A waveguide of width 2 with one bulge

x | 0 | 2 | 8 | 14 | 20 | 22 | 23
ceiling | 2 | 1 | −2 | 1 | 0 | −1 | −3
floor | 0 | −1 | −3 | −2 | −4 | −4 | −5

Two hard walls run straight between these heights, and level beyond them. Bound the eigenvalues λₙ of −∇² below the continuum.

Bounds are rounded outwards (lower ones down, upper ones up), and all levels with the potential V are rounded down. Gaps and percentages come from the printed numbers.

The continuum's edge is π²/4 = 2.467401. A cross-section of width w costs at least V = π²/w², so the lowest level of −f″ + Vf is a lower bound. Trial states f(x) times the local transverse ground state instead see W = V + (π²(a² + ab + b²)/3 + (a − b)²/4)/w², where a and b are the floor's and ceiling's slopes. So every level of −f″ + Wf is an upper bound (Born–Huang).

x | w | a, b | Ww²
0 to 2 | 2 | −1/2, −1/2 | 5π²/4 = 12.34
2 to 8 | 2 to 1 | −1/3, −1/2 | 127π²/108 + 1/144 = 11.61
8 to 14 | 1 to 3 | 1/6, 1/2 | 121π²/108 + 1/36 = 11.09
14 to 20 | 3 to 4 | −1/3, −1/6 | 115π²/108 + 1/144 = 10.52
20 to 22 | 4 to 3 | 0, −1/2 | 13π²/12 + 1/16 = 10.75
22 to 23 | 3 to 2 | −1, −2 | 10π²/3 + 1/4 = 33.15

At the energy edge − κ², the solution that decays on the left starts with f′/f = κ. By Sturm, a level lies lower exactly if f has a node or ends with f′/f < −κ. In unit steps, integrate with each step's least V at κ = 1.3, and with its largest W at κ = 1.2. The integration carries unrounded values.

to x | w there | least V | f′/f | largest W | f′/f
1 | 2 | 2.467 | 1.300 | 3.084 | 1.420
2 | 2 | 2.467 | 1.300 | 3.084 | 1.433
3 | 11/6 | 2.467 | 1.300 | 3.455 | 1.552
4 | 5/3 | 2.936 | 1.460 | 4.181 | 1.769
5 | 3/2 | 3.553 | 1.658 | 5.161 | 2.028
6 | 4/3 | 4.386 | 1.894 | 6.532 | 2.343
7 | 7/6 | 5.552 | 2.181 | 8.532 | 2.738
8 | 1 | 7.251 | 2.542 | 11.613 | 3.253
9 | 4/3 | 5.552 | 2.189 | 11.085 | 3.172
10 | 5/3 | 3.553 | 1.682 | 6.236 | 2.290
11 | 2 | 2.467 | 1.325 | 3.991 | 1.737
12 | 7/3 | 1.813 | 1.053 | 2.771 | 1.346
13 | 8/3 | 1.388 | 0.831 | 2.036 | 1.044
14 | 3 | 1.097 | 0.639 | 1.559 | 0.792
15 | 19/6 | 0.984 | 0.521 | 1.168 | 0.528
16 | 10/3 | 0.888 | 0.418 | 1.049 | 0.360
17 | 7/2 | 0.806 | 0.315 | 0.946 | 0.202
18 | 11/3 | 0.734 | 0.206 | 0.858 | 0.019
19 | 23/6 | 0.672 | 0.079 | 0.782 | −0.243
20 | 4 | 0.617 | −0.084 | 0.716 | −0.814
21 | 7/2 | 0.617 | −0.278 | 0.878 | −6.8
22 | 3 | 0.806 | −0.345 | 1.195 | node
23 | 2 | 1.097 | −0.081 | 8.287 | –

The first ends above −1.3 with no node, so no level is below 0.7774. The second has a node, so λ₁ ≤ 1.028. These and finer steps give these levels, where with V only the first is a bound:

step | levels with V | with W
1 | 0.7992, 1.114, 1.461, 1.862, 2.298 | 0.9737, 1.384, 1.883, 2.46224
1/4 | 0.8345, 1.169, 1.545, 1.972, 2.4149 | 0.9278, 1.313, 1.776, 2.317
1/32 | 0.8460, 1.187, 1.572, 2.008, 2.4489 | 0.9161, 1.295, 1.749, 2.279

Cutting off a lead 1.5 widths down with a Robin wall of coefficient κ leaves a tail that costs at least its threshold minus κ². So λₙ is at least the smaller of that and the cut region's n-th level, which finite elements bound by Lehmann–Goerisch. The same functions, with tails that decay at the rate κ, give upper bounds. Binding is the edge minus the upper bound.

n | κ | lower | upper | binding/edge | gap/binding
1 | 1.248 | 0.909286 | 0.909287 | 63.1% | 6.4×10⁻⁵%
2 | 1.096 | 1.26513 | 1.26514 | 48.7% | 0.00083%
3 | 0.8834 | 1.68677 | 1.68678 | 31.6% | 0.0013%
4 | 0.5226 | 2.19415 | 2.19416 | 11.1% | 0.0037%

Neumann cuts at x = 0 and 23 leave level 5 at or above 2.712, so exactly four levels lie below the edge. Of the binding energies of the first four, in steps of 1/32, V gives 104%, 106%, 115% and 168%, and W gives 100%, 98%, 92% and 69%. The stepped V also has one spurious level.